A lower bound worked in full for singlet dibromocarbene (CBr₂) with C–Br1 at 2.3 Å, (4e, 4o)

The model geometry, chosen for the singlet, is C2v, with these bond lengths in Å: each C–Br 1.88. Angle: Br1–C–Br2 110°. From there C–Br1 is set to 2.3 Å, the pieces moving rigidly. H is the Coulomb Hamiltonian of 4 electrons in the 4 natural orbitals of a ¹A′ CASSCF/cc-pVDZ solution, with 36 inner orbitals (26 a′, 10 a″) kept full.

Orbitals (Cs labels; main atomic weights):
1 (a′): σ(C–Br1); C 2s 66%, Br1 4p 17%
2 (a′): σ(C–Br1); C 2p 44%, Br1 4p 43%
3 (a′): σ*(C–Br1); C 2p 54%, Br1 4p 39%
4 (a″): C 2pπ

With E_pq = Σ_σ a†_pσ a_qσ, and leaving out the constant energy of the nuclei and inner orbitals, H = Σ h_pq E_pq + ½ Σ (pq|rs)(E_pq E_rs − δ_qr E_ps). The integrals below, rounded to whole millihartrees (mEh), define this finite model, whose lower bounds say nothing about the continuum. Those not related to them by permutation symmetry are zero.
h₁₁ = −1950, h₂₂ = −1546, h₃₃ = −1405, h₄₄ = −1610, h₁₂ = 100, h₁₃ = 162, h₂₃ = 207
(11|11) = 536, (22|22) = 394, (33|33) = 442, (44|44) = 625, (11|22) = 409, (11|33) = 438, (11|44) = 527, (22|33) = 395, (22|44) = 410, (33|44) = 423
(12|12) = 92, (13|13) = 73, (14|14) = 94, (23|23) = 121, (24|24) = 37, (34|34) = 18
(11|12) = −56, (11|13) = −84, (11|23) = −91, (12|13) = −9, (12|22) = −29, (12|23) = 77, (12|33) = 3, (12|44) = −107, (13|22) = −7, (13|23) = 35, (13|33) = −49, (13|44) = −68, (14|24) = −47, (14|34) = −9, (22|23) = −42, (23|33) = −40, (23|44) = −138, (24|34) = −10

Enclose its lowest singlet energy E by a trial state and a certificate short enough to check.

Energy bounds are rounded outwards (lower ones down, upper ones up), and floors on eigenvalues and the certificate's constant are rounded down. Gaps come from the printed energies.

The determinant Φ with occupations |2200⟩ has E₀ = 2h₁₁ + 2h₂₂ + (11|11) + (22|22) + 4(11|22) − 2(12|12) = −4610. These orthogonal functions have its spin:
E₃₂²Φ/2, with coupling to Φ (23|23) = 121, lies −2h₂₂ + 2h₃₃ − (22|22) + (33|33) − 4(11|22) + 4(11|33) + 2(12|12) − 2(13|13) = 484 above it
E₄₁²Φ/2, with coupling to Φ (14|14) = 94, lies −2h₁₁ + 2h₄₄ − (11|11) + (44|44) − 4(11|22) + 4(22|44) + 2(12|12) − 2(24|24) = 883 above it
E₄₁E₄₂Φ, with squared norm 2 and coupling to Φ 2(14|24) = −94
E₃₁E₃₂Φ, with squared norm 2 and coupling to Φ 2(13|23) = 70
E₃₁²Φ/2, with coupling to Φ (13|13) = 73
On Φ and these, H − E₀ has the lower triangle [0; 121, 484; 94, 0, 883; −94, 0, 192, 1526; 70, −30, 0, 36, 1438; 73, 92, 18, 0, −84, 882]. The coefficients 1, −0.22, −0.11, 0.07, −0.05, −0.06 give E ≤ −4610 − 56.1889/1.0789 ≤ −4662.07. Full CI, which is numerically exact, gives E ≤ −4666.650, so the correlation energy E₀ − E is 56.650 mEh.

On 4 electrons, H is a sum over pairs of K = (h + h′)/3 + v, where h and h′ act on the pair's two electrons and v is their repulsion. A singlet has on average 3 singlet and 3 triplet pairs. Each costs at least K's lowest eigenvalue for its spin (the D condition). The normalized pair 11 has 2×(−1950)/3 + 536 = −764.0, and 12 has (−1950 − 1546)/3 + 409 ± 92. Here are K's blocks, as rounded lower triangles, each with a floor on its eigenvalues that was proved by exact elimination.
Singlet 11, 12, 13, 22, 23, 33, 44: [−764.0; −32.1, −664.3; −42.4, −31.0, −607.3; 92.0, 6.1, 108.9, −636.7; −12.7, 124.0, 71.3, 38.2, −467.7; 73.0, 49.5, 7.1, 121.0, 41.0, −494.7; 94.0, −66.5, −12.7, 37.0, −14.1, 18.0, −448.3] ≥ −860.7
Singlet 14, 24, 34: [−565.7; −120.7, −605.0; −23.0, −79.0, −564.0] ≥ −740.4
Triplet 12, 13, 23: [−848.3; −13.0, −753.3; 30.0, 1.3, −709.7] ≥ −856.2
Triplet 14, 24, 34: [−753.7; −26.7, −679.0; −5.0, −59.0, −600.0] ≥ −766.2
So E ≥ −3×860.7 − 3×856.2 = −5150.7, a gap of 854% of the correlation energy.

Holes give the Q condition. The full shell has the Fock elements F₁₁ = −1950 + 536 + 2×409 − 92 + 2×438 − 73 + 2×527 − 94 = 1075, F₂₂ = −1546 + 394 + 2×409 − 92 + 2×395 − 121 + 2×410 − 37 = 1026, F₃₃ = −1405 + 442 + 2×438 − 73 + 2×395 − 121 + 2×423 − 18 = 1337, F₄₄ = −1610 + 625 + 2×527 − 94 + 2×410 − 37 + 2×423 − 18 = 1586, F₁₂ = −181, F₁₃ = −189 and F₂₃ = −314, and the energy tr(h + F) = −1487. Its 4 holes have −F for h and the same repulsion, and form 3 singlet and 3 triplet pairs.
Singlet 11, 12, 13, 22, 23, 33, 44: [−180.7; 6.1, −199.3; −29.7, 4.7, −293.0; 92.0, 44.3, 108.9, −290.0; −12.7, 133.0, 98.3, 88.6, −271.7; 73.0, 49.5, 19.8, 121.0, 91.5, −449.3; 94.0, −66.5, −12.7, 37.0, −14.1, 18.0, −432.3] ≥ −534.1
Singlet 14, 24, 34: [−266.0; −93.7, −423.7; −14.0, −43.3, −533.3] ≥ −556.4
Triplet 12, 13, 23: [−383.3; 22.7, −439.0; 21.0, 28.3, −513.7] ≥ −524.5
Triplet 14, 24, 34: [−454.0; 0.3, −497.7; 4.0, −23.3, −569.3] ≥ −576.4
So E ≥ −1487 − 3×556.4 − 3×576.4 = −4885.4, a gap of 386%.

Subtracting squares first does better. Let γ_pq = ⟨E_pq⟩ and Γ_pq,rs = Σ_στ ⟨a†_pσ a†_qτ a_sτ a_rσ⟩ = Γ_qp,sr = Γ_rs,pq in a real state, so that ⟨H⟩ = Σ h_pq γ_pq + ½ Σ (pr|qs) Γ_pq,rs. ‖B‖² is ⟨B†B⟩ summed over any spin components, P†_pq = a†_p↑a†_q↓ + a†_q↑a†_p↓ (one term if p = q), T†_pq creates a normalized triplet pair, and σ_pq = a†_p σ a_q with Pauli's matrices.
s₁ = ‖E₁₂ + 0.95E₂₃ − 0.48E₄₄ + 0.21E₃₂‖² = 1.0441γ₂₂ + 0.9025γ₃₃ + 0.2304γ₄₄ + Γ₁₂,₂₁ + 0.9466Γ₂₃,₃₂ + 0.2304Γ₄₄,₄₄ + 0.42Γ₁₂,₂₃ + 1.9Γ₁₃,₂₂ − 0.96Γ₁₄,₂₄ + 0.399Γ₂₂,₃₃ − 1.1136Γ₂₄,₃₄
s₂ = ‖P†₁₂ + 0.95P†₂₃ + 0.93P†₂₂ + 0.34P†₃₃‖² = 4.7855 − γ₁₁ − 2.7674γ₂₂ − 1.0181γ₃₃ − 1.86γ₁₂ − 1.9γ₁₃ − 2.413γ₂₃ + Γ₁₂,₁₂ + Γ₁₂,₂₁ + 0.43245Γ₂₂,₂₂ + 0.9025Γ₂₃,₂₃ + 0.9025Γ₂₃,₃₂ + 0.0578Γ₃₃,₃₃ + 1.86Γ₁₂,₂₂ + 1.9Γ₁₂,₂₃ + 1.9Γ₁₂,₃₂ + 0.68Γ₁₂,₃₃ + 1.767Γ₂₂,₂₃ + 0.3162Γ₂₂,₃₃ + 0.646Γ₂₃,₃₃
s₃ = ‖P†₁₁ + 0.62P†₂₂ + 0.27P†₃₃‖² = 1.4573 − γ₁₁ − 0.3844γ₂₂ − 0.0729γ₃₃ + 0.5Γ₁₁,₁₁ + 0.1922Γ₂₂,₂₂ + 0.03645Γ₃₃,₃₃ + 0.62Γ₁₁,₂₂ + 0.27Γ₁₁,₃₃ + 0.1674Γ₂₂,₃₃
s₄ = ‖σ₁₁ − 0.68σ₁₂‖² = 3γ₁₁ + 1.3872γ₂₂ − 4.08γ₁₂ − 3Γ₁₁,₁₁ − 0.9248Γ₁₂,₁₂ − 0.4624Γ₁₂,₂₁ + 4.08Γ₁₁,₁₂
s₅ = ‖T†₁₃ + 0.82T†₁₂ + 0.59T†₂₃‖² = 6.0615 − 2.5086γ₁₁ − 1.53075γ₂₂ − 2.02215γ₃₃ − 1.77γ₁₂ + 1.4514γ₁₃ − 2.46γ₂₃ + 0.3362Γ₁₂,₁₂ − 0.3362Γ₁₂,₂₁ + 0.5Γ₁₃,₁₃ − 0.5Γ₁₃,₃₁ + 0.17405Γ₂₃,₂₃ − 0.17405Γ₂₃,₃₂ + 0.82Γ₁₂,₁₃ + 0.4838Γ₁₂,₂₃ − 0.82Γ₁₂,₃₁ − 0.4838Γ₁₂,₃₂ + 0.59Γ₁₃,₂₃ − 0.59Γ₁₃,₃₂
s₆ = ‖E₁₄ − 0.49E₂₄ + 0.28E₄₁ − 0.16E₄₂‖² = 0.0784γ₁₁ + 0.0256γ₂₂ + 1.2401γ₄₄ − 0.0896γ₁₂ + 1.0784Γ₁₄,₄₁ + 0.2657Γ₂₄,₄₂ + 0.56Γ₁₁,₄₄ − 0.5944Γ₁₂,₄₄ − 1.0696Γ₁₄,₄₂ + 0.1568Γ₂₂,₄₄
s₇ = ‖P†₁₃ + 0.65P†₂₃ − 0.34P†₁₁‖² = 2.9606 − 1.1156γ₁₁ − 0.4225γ₂₂ − 1.4225γ₃₃ − 1.3γ₁₂ + 0.68γ₁₃ + 0.0578Γ₁₁,₁₁ + Γ₁₃,₁₃ + Γ₁₃,₃₁ + 0.4225Γ₂₃,₂₃ + 0.4225Γ₂₃,₃₂ − 0.68Γ₁₁,₁₃ − 0.442Γ₁₁,₂₃ + 1.3Γ₁₃,₂₃ + 1.3Γ₁₃,₃₂
s₈ = ‖P†₂₂ + 0.65P†₁₃ + 0.21P†₃₃‖² = 1.8891 − 0.4225γ₁₁ − γ₂₂ − 0.4666γ₃₃ − 0.273γ₁₃ + 0.4225Γ₁₃,₁₃ + 0.4225Γ₁₃,₃₁ + 0.5Γ₂₂,₂₂ + 0.02205Γ₃₃,₃₃ + 1.3Γ₁₃,₂₂ + 0.273Γ₁₃,₃₃ + 0.21Γ₂₂,₃₃
s₉ = ‖σ₄₄ + 0.28σ₁₃ − 0.09σ₂₂‖² = 0.0243γ₂₂ + 0.2352γ₃₃ + 3γ₄₄ − 0.1568Γ₁₃,₁₃ − 0.0784Γ₁₃,₃₁ − 0.0243Γ₂₂,₂₂ + 0.18Γ₂₄,₂₄ + 0.36Γ₂₄,₄₂ − 3Γ₄₄,₄₄ + 0.1008Γ₁₂,₂₃ + 0.0504Γ₁₂,₃₂ − 0.56Γ₁₄,₃₄ − 1.12Γ₁₄,₄₃

In ⟨H⟩ − 44s₁ − 59s₂ − 128.1s₃ − 15.5s₄ − 26.4s₅ − 86s₆ − 62s₇ − 53s₈ − 26.9s₉, these coefficients change:
constant: −4.7855×59 − 1.4573×128.1 − 6.0615×26.4 − 2.9606×62 − 1.8891×53 ≥ −912.73
γ₁₁: −1950 + 59 + 128.1 − 3×15.5 + 2.5086×26.4 − 0.0784×86 + 1.1156×62 + 0.4225×53 ≈ −1658.36
γ₂₂: −1546 − 1.0441×44 + 2.7674×59 + 0.3844×128.1 − 1.3872×15.5 + 1.53075×26.4 − 0.0256×86 + 0.4225×62 + 53 − 0.0243×26.9 ≈ −1284.17
γ₃₃: −1405 − 0.9025×44 + 1.0181×59 + 0.0729×128.1 + 2.02215×26.4 + 1.4225×62 + 0.4666×53 − 0.2352×26.9 ≈ −1215.32
γ₄₄: −1610 − 0.2304×44 − 1.2401×86 − 3×26.9 ≈ −1807.49
γ₁₂: 200 + 1.86×59 + 4.08×15.5 + 1.77×26.4 + 0.0896×86 + 1.3×62 ≈ 508.01
γ₁₃: 324 + 1.9×59 − 1.4514×26.4 − 0.68×62 + 0.273×53 ≈ 370.09
γ₂₃: 414 + 2.413×59 + 2.46×26.4 ≈ 621.31
Γ₁₁,₁₁: 268 − 0.5×128.1 + 3×15.5 − 0.0578×62 ≈ 246.87
Γ₁₂,₁₂: 409 − 59 + 0.9248×15.5 − 0.3362×26.4 ≈ 355.46
Γ₁₂,₂₁: 92 − 44 − 59 + 0.4624×15.5 + 0.3362×26.4 ≈ 5.04
Γ₁₃,₁₃: 438 − 0.5×26.4 − 62 − 0.4225×53 + 0.1568×26.9 ≈ 344.63
Γ₁₃,₃₁: 73 + 0.5×26.4 − 62 − 0.4225×53 + 0.0784×26.9 ≈ 3.92
Γ₁₄,₄₁: 94 − 1.0784×86 ≈ 1.26
Γ₂₂,₂₂: 197 − 0.43245×59 − 0.1922×128.1 − 0.5×53 + 0.0243×26.9 ≈ 121.02
Γ₂₃,₂₃: 395 − 0.9025×59 − 0.17405×26.4 − 0.4225×62 ≈ 310.96
Γ₂₃,₃₂: 121 − 0.9466×44 − 0.9025×59 + 0.17405×26.4 − 0.4225×62 ≈ 4.5
Γ₂₄,₂₄: 410 − 0.18×26.9 ≈ 405.16
Γ₂₄,₄₂: 37 − 0.2657×86 − 0.36×26.9 ≈ 4.47
Γ₃₃,₃₃: 221 − 0.0578×59 − 0.03645×128.1 − 0.02205×53 ≈ 211.75
Γ₄₄,₄₄: 312.5 − 0.2304×44 + 3×26.9 ≈ 383.06
Γ₁₁,₁₂: −112 − 4.08×15.5 = −175.24
Γ₁₁,₁₃: −168 + 0.68×62 = −125.84
Γ₁₁,₂₂: 92 − 0.62×128.1 ≈ 12.58
Γ₁₁,₂₃: −18 + 0.442×62 ≈ 9.4
Γ₁₁,₃₃: 73 − 0.27×128.1 ≈ 38.41
Γ₁₁,₄₄: 94 − 0.56×86 = 45.84
Γ₁₂,₁₃: −182 − 0.82×26.4 ≈ −203.65
Γ₁₂,₂₂: −58 − 1.86×59 = −167.74
Γ₁₂,₂₃: 154 − 0.42×44 − 1.9×59 − 0.4838×26.4 − 0.1008×26.9 ≈ 7.94
Γ₁₂,₃₁: −18 + 0.82×26.4 ≈ 3.65
Γ₁₂,₃₂: −14 − 1.9×59 + 0.4838×26.4 − 0.0504×26.9 ≈ −114.68
Γ₁₂,₃₃: 70 − 0.68×59 = 29.88
Γ₁₂,₄₄: −94 + 0.5944×86 ≈ −42.88
Γ₁₃,₂₂: 154 − 1.9×44 − 1.3×53 = 1.5
Γ₁₃,₂₃: 6 − 0.59×26.4 − 1.3×62 ≈ −90.18
Γ₁₃,₃₂: 70 + 0.59×26.4 − 1.3×62 ≈ 4.98
Γ₁₃,₃₃: −98 − 0.273×53 ≈ −112.47
Γ₁₄,₂₄: −214 + 0.96×44 = −171.76
Γ₁₄,₃₄: −136 + 0.56×26.9 ≈ −120.94
Γ₁₄,₄₂: −94 + 1.0696×86 ≈ −2.01
Γ₁₄,₄₃: −18 + 1.12×26.9 ≈ 12.13
Γ₂₂,₂₃: −84 − 1.767×59 ≈ −188.25
Γ₂₂,₃₃: 121 − 0.399×44 − 0.3162×59 − 0.1674×128.1 − 0.21×53 ≈ 52.21
Γ₂₂,₄₄: 37 − 0.1568×86 ≈ 23.52
Γ₂₃,₃₃: −80 − 0.646×59 ≈ −118.11
Γ₂₄,₃₄: −276 + 1.1136×44 ≈ −227
Sharing each, unrounded, among its equal moments gives new integrals, and a new K.
Singlet 11, 12, 13, 22, 23, 33, 44: [−611.84; −4.17, −620.34; −1.75, 3.55, −609.35; 12.58, 1.13, 1.06, −614.08; 6.65, 8.31, 42.07, 13.33, −517.70; 38.41, 21.13, 7.70, 52.21, 62.93, −386.71; 45.84, −30.32, −12.73, 23.52, −14.14, 18.00, −438.87] ≥ −628.14
Singlet 14, 24, 34: [−627.02; −2.22, −620.93; 7.28, −19.95, −566.60] ≥ −627.94
Triplet 12, 13, 23: [−630.43; −0.10, −617.18; −0.37, 37.09, −526.70] ≥ −630.48
Triplet 14, 24, 34: [−629.54; −0.20, −629.86; −4.85, 0.05, −602.60] ≥ −630.45
So E ≥ −912.73 − 3×628.14 − 3×630.48 = −4688.59, a gap of 39%, and with the short trial state −4688.59 ≤ E ≤ −4662.07.

What each square buys, with the weights optimized afresh each time:
square | E ≥ with those up to it | E ≥ with all but it
s₁ | −5013 | −4755.3
s₂ | −4911 | −4846.3
s₃ | −4878 | −4832.3
s₄ | −4856.8 | −4809.8
s₅ | −4791.3 | −4741.8
s₆ | −4786.4 | −4788.3
s₇ | −4730.2 | −4739.9
s₈ | −4703.0 | −4721.3
s₉ | −4687.7 | −4703.0

A semidefinite program over all squares of aa, a†a† and a†a (DQG) certifies −4667.736 (a gap of 1.9%, in 0.06 s). Adding T1 and T2′, the sums of two squares of cubic operators whose three-electron terms cancel, gives −4666.651 (exact but for rounding).